Delsarte–Yudin and Cohn–Woo three-point bounds for 32 particles on the sphere S⁷ with the Coulomb repulsion 1/r

N = 32 classical particles lie on the unit sphere in ℝ⁸, and r is the chord between two. The energy E sums 1/r over all 496 pairs, and E₀ is its minimum.

Bounds are rounded outwards (lower ones down, upper ones up). The percentages that pairs and triples leave or close come from the printed bounds.

With t = x·y = 1 − r²/2, a pair has f(t) = 1/(2 − 2t)^(1/2). The zonal polynomials of S⁷ are P₁ = t, P₂ = (8t² − 1)/7, P₃ = (10t³ − 3t)/7, P₄ = (40t⁴ − 20t² + 1)/21, … By the addition theorem, each structure factor S_k = 1 + (1/16) Σ_pairs P_k(t) is a sum of squares. For h = Σ c_k P_k,
E = 512 c₀ − 16 h(1) + Σ_pairs (f − h) + 16 Σ_(k≥1) c_k S_k,
so E₀ ≥ 512 c₀ − 16 h(1) if h ≤ f and c₁, c₂, … ≥ 0.

Where should h touch f? The uniform moments are ⟨t^j⟩ = 0, 1/8, 0, 3/80, … If S₁ to S_m vanished, a particle's 31 partners would have Σ t^j = 32⟨t^j⟩ − 1 = −1, 3, −1, 1/5, … up to j = m. Rule m, the Gauss or Radau quadrature for these sums, puts w partners at each root t of a polynomial. As f's derivatives are nonnegative, its Hermite interpolant there is an h ≤ f. Each has c_k ≥ 0, and proves E₀ ≥ 16 Σ w f. The last column is the rule's own 1 + Σ w P_(m+1)(t), which no real configuration can make negative. All entries are calculated from the unrounded t and w.
m | polynomial | t (w) | f(t) | lower bound | S_(m+1)
1 | 31t + 1 | −1/31 (31) | 0.6960 | 345.2 | −3.4
2 | (t + 1)(15t − 1) | −1 (2.88), 1/15 (28.13) | 0.5000, 0.7319 | 352.36 | −2.7
3 | 23t² + 7t − 2 | −0.484 (9.9), 0.180 (21.1) | 0.5805, 0.7807 | 355.514 | 0.70
At m = 4 the rule needs w = −1.5 at t = −1. Rule 3 has S₅ = 2.0, S₆ = 1.1, S₇ = 0.43, S₈ = 1.0, S₉ = 1.2, and nothing negative up to k = 16, so by duality those degrees add nothing.

For an explicit h of degree 3, round the nodes to −0.5, −0.5, 0.2, 0.2 (doubled where h is tangent). Calculated unrounded and shown to 6 decimals, f's divided differences are
order 0: 0.57735, 0.57735, 0.790569, 0.790569
order 1: 0.19245, 0.304599, 0.494106
order 2: 0.160212, 0.270724
order 3: 0.157874
h = 0.57735 + 0.19245(t + 0.5) + 0.160212(t + 0.5)² + 0.157874(t + 0.5)²(t − 0.2)
= 0.705735 + 0.360556t + 0.286512t² + 0.157874t³
= 0.741549 + 0.407919 P₁ + 0.250698 P₂ + 0.110512 P₃.
Here f − h = (t + 0.5)²(t − 0.2)² f⁽⁴⁾(ξ)/24 ≥ 0, h(1) = 1.51068 and E₀ ≥ 355.50.

Could real particles follow rule 3? Call its shells A, B. The polynomials ℓ_a = Σ ℓ_ak P_k that are 1 on shell a and 0 on the others are 0.2707 − 1.5068 P₁, 0.7293 + 1.5068 P₁. Sums of their products would be uniform averages, so a pair in shell c, at t, would carry 32 Σ ℓ_ak ℓ_bk P_k(t)/n_k − ℓ_a(1)δ_bc − ℓ_b(1)δ_ac triangles with the other sides a and b, where n_k = 1, 8 counts harmonics. The table uses the unrounded t and ℓ.
ab on c | Gram determinant | count
AA on A | 0.07 | 0.422
AB on A | 0.583 | 8.477
BB on A | 0.67 | 12.624
AA on B | 0.583 | 3.977
AB on B | 0.67 | 5.922
BB on B | 0.915 | 14.179
The counts aren't all integers. About one particle, each of its B partners would see others at azimuthal cosines −0.534 (×5.922), 0.152 (×14.179), so (from the unrounded values) their structure factors on S⁶ would start 0, 0, 0.23, 1, 1.87, 0.88.

For three distinct particles x, y, z let u = x·y, v = x·z, p = y·z − uv and q = (1 − u²)(1 − v²). The zonal polynomials of the azimuths about x become Q₀ = 1, Q₁ = p, Q₂ = (7p² − q)/6, Q₃ = (3p³ − pq)/2, Q₄ = (33p⁴ − 18p²q + q²)/16, Q₅ = (143p⁵ − 110p³q + 15pq²)/48, … Averaged over triples, M_k[i, j] = 30⟨u^i v^j Q_k⟩ + ⟨u^(i+j) (1 − u²)^k⟩ is positive semidefinite, by the same addition theorem, and the Gram determinant requires q ≥ p². A semidefinite program adds this up to total degree D, and interval arithmetic verifies its bound.
D | moments | nearest shells t (w) with w > 0.06, uncertified | lower bound | seconds
6 | 22 | −0.48 (9.9), 0.18 (21.1) | no gain | 0.1
8 | 40 | −0.48 (9.9), 0.18 (21.1) | no gain | 0.4
10 | 66 | −0.48 (9.9), 0.18 (21.1) | no gain | 0.7
12 | 101 | −0.48 (9.9), 0.18 (21.1) | no gain | 1.6

The best of 1000 numerical descents has, numerically, 10 kinds of site, with t from −0.597 to 0.295. Its verified energy gives 355.514 ≤ E₀ ≤ 355.737. Random positions average 373.27, so the correlation energy (the amount that the upper bound saves) is 17.53. Pairs alone leave 1.3% of the correlation energy. Triples close 0% of that at D = 6, 0% at D = 8, 0% at D = 10 and 0% at D = 12, leaving 1.3%.